Handy–Bessis bounds for the potential −4/r − r + 0.5r⁴ inside a hard wall at r = 1 (three dimensions, ℓ = 0)

A particle in three dimensions has H = p² + V(r) inside a hard wall at r = 1, with V = −4/r − r + 0.5r⁴ and ħ = 2m = 1. Its angular momentum is ℓ = 0. Bound the lowest level of this sector, E₀.

Bounds, including derived ones, are rounded outwards (lower ones down, upper ones up). Widths come from the printed numbers.

The reduced radial function u obeys −u″ + Uu = Eu, with U = V, and vanishes at the origin like r. The lowest state has no node, so μₜ = ∫rᵗ Gu dr, with G = r, are the moments of a positive measure. For a test function Gh, (H − E)Gh = GR with
  R = −h″ − 2r⁻¹h′ + (0.5r⁴ − r − 4r⁻¹ − E)h.
At E = E₀, ∫GRu dr = −σh(1), where σ = r |u′| at r = 1. Taking h = rᵗ gives
  0.5μₜ₊₄ − μₜ₊₁ − Eμₜ − 4μₜ₋₁ − t(t + 1)μₜ₋₂ + σ = 0
With μ₀ = 1, in terms of E, μ₁, μ₋₁, μ₂, μ₃ and μ₄,
  σ = E + μ₁ + 4μ₋₁ − 0.5μ₄
  μ₅ = 8 − 2E − 2μ₁ + 2Eμ₁ − 4μ₋₁ + 2μ₂ + μ₄
  μ₆ = 12 − 2E + 6μ₁ − 8μ₋₁ + 2Eμ₂ + 2μ₃ + μ₄
  μ₇ = −2E + 22μ₁ − 8μ₋₁ + 8μ₂ + 2Eμ₃ + 3μ₄

Their Hankel matrix must be positive, also when weighted by r⁻¹ − 1. For instance,
  μ₃μ₅ − μ₄² = 8μ₃ − 2Eμ₃ − 2μ₁μ₃ + 2Eμ₁μ₃ + 2μ₂μ₃ + μ₃μ₄ − 4μ₃μ₋₁ − μ₄² ≥ 0
Where that fails, some h has R > 0 and is not negative at a wall, which the integral above forbids at E₀. At E = −1.53,
  h = r⁴ − 5r³ + 11.9r² − 15.75r + 7.852
  h′ = 4r³ − 15r² + 23.8r − 15.75
  h″ = 12r² − 30r + 23.8
  R = 0.5r⁸ − 2.5r⁷ + 5.95r⁶ − 8.875r⁵ + 10.456r⁴ − 23.55r³ + 33.957r² − 19.5495r + 3.61356 + 0.092r⁻¹
R is positive for 0 < r < 1, with minimum 0.017 at r ≈ 0.519. As h > 0 too, the local energy E + R/h exceeds E, and E₀ > −1.53 (Barta).
At E = 0,
  h = −r² + 2.6r − 1.59
  h′ = −2r + 2.6
  h″ = −2
  R = −0.5r⁶ + 1.3r⁵ − 0.795r⁴ + r³ − 2.6r² + 5.59r − 4.4 + 1.16r⁻¹
R is positive for 0 < r < 1, with minimum 0.14 at r ≈ 0.575. Here h(1) = 0.01, and h changes sign at r ≈ 0.984. Kept only where h < 0, so that hR < 0, the test function is a trial state of energy below E, so E₀ < 0.
At E = −1.34,
  h = −r⁴ + 5r³ − 12.6r² + 17.54r − 8.938
  h′ = −4r³ + 15r² − 25.2r + 17.54
  h″ = −12r² + 30r − 25.2
  R = −0.5r⁸ + 2.5r⁷ − 6.3r⁶ + 9.77r⁵ − 10.809r⁴ + 23.3r³ − 34.424r² + 22.8416r − 6.53692 + 0.672r⁻¹
R is positive for 0 < r < 1, with minimum 0.016 at r ≈ 0.731. Here h(1) = 0.002, and h changes sign just inside the wall, so E₀ < −1.34.
The table has the best bounds found as more moments are used, each with an exactly checked h. Diagonalization guides the search for E. The interval's width is relative to the first excitation energy in this sector, E₁ − E₀ ≈ 27.6.

moments up to | matrix size | E₀ | width | seconds
r⁴ | 3 | none | — | 0.04
r⁶ | 4 | [−17, −0.4] | 0.60 | 0.07
r⁸ | 5 | [−1.49, −1.354] | 0.0049 | 0.07
r¹⁰ | 6 | [−1.39203, −1.39149] | 2.0×10⁻⁵ | 0.09
r¹² | 7 | [−1.391677, −1.391656] | 7.6×10⁻⁷ | 0.1
r¹⁴ | 8 | [−1.3916639, −1.3916635] | 1.4×10⁻⁸ | 0.1

With moments up to r⁸: without the matrix weighted by r⁻¹ − 1, only E₀ ≥ −5.6 is found.

Let E* be the lowest level for ℓ = 1. With test functions r² h,
  R = −h″ − 4r⁻¹h′ + (0.5r⁴ − r − 4r⁻¹ − E)h
  0.5μₜ₊₄ − μₜ₊₁ − Eμₜ − 4μₜ₋₁ − t(t + 3)μₜ₋₂ + σ = 0
  σ = E + μ₁ + 4μ₋₁ − 0.5μ₄
  μ₅ = 8 − 2E − 2μ₁ + 2Eμ₁ + 2μ₂ + μ₄
  μ₆ = 20 − 2E + 6μ₁ − 8μ₋₁ + 2Eμ₂ + 2μ₃ + μ₄
At E = 11,
  h = r² − 2.6r + 1.601
  h′ = 2r − 2.6
  h″ = 2
  R = 0.5r⁶ − 1.3r⁵ + 0.8005r⁴ − r³ − 8.4r² + 22.999r − 17.211 + 3.996r⁻¹
R is positive for 0 < r < 1, with minimum 0.017 at r ≈ 0.560. Also h > 0, so E* > 11.
At E = 12.16,
  h = r⁴ − 3.5r³ + 2.8r² + 1.745r − 2.0449
  h′ = 4r³ − 10.5r² + 5.6r + 1.745
  h″ = 12r² − 21r + 5.6
  R = 0.5r⁸ − 1.75r⁷ + 1.4r⁶ − 0.1275r⁵ − 9.68245r⁴ + 35.76r³ − 49.793r² + 32.6257r − 10.114016 + 1.1996r⁻¹
R is positive for 0 < r < 1, with minimum 0.0035 at r ≈ 0.780. Here h(1) = 0.0001, and h changes sign just inside the wall, so E* < 12.16.
Moments up to r¹⁴ put E* in [12.1159317, 12.1159328], and E* − E₀ in [13.5075952, 13.5075967].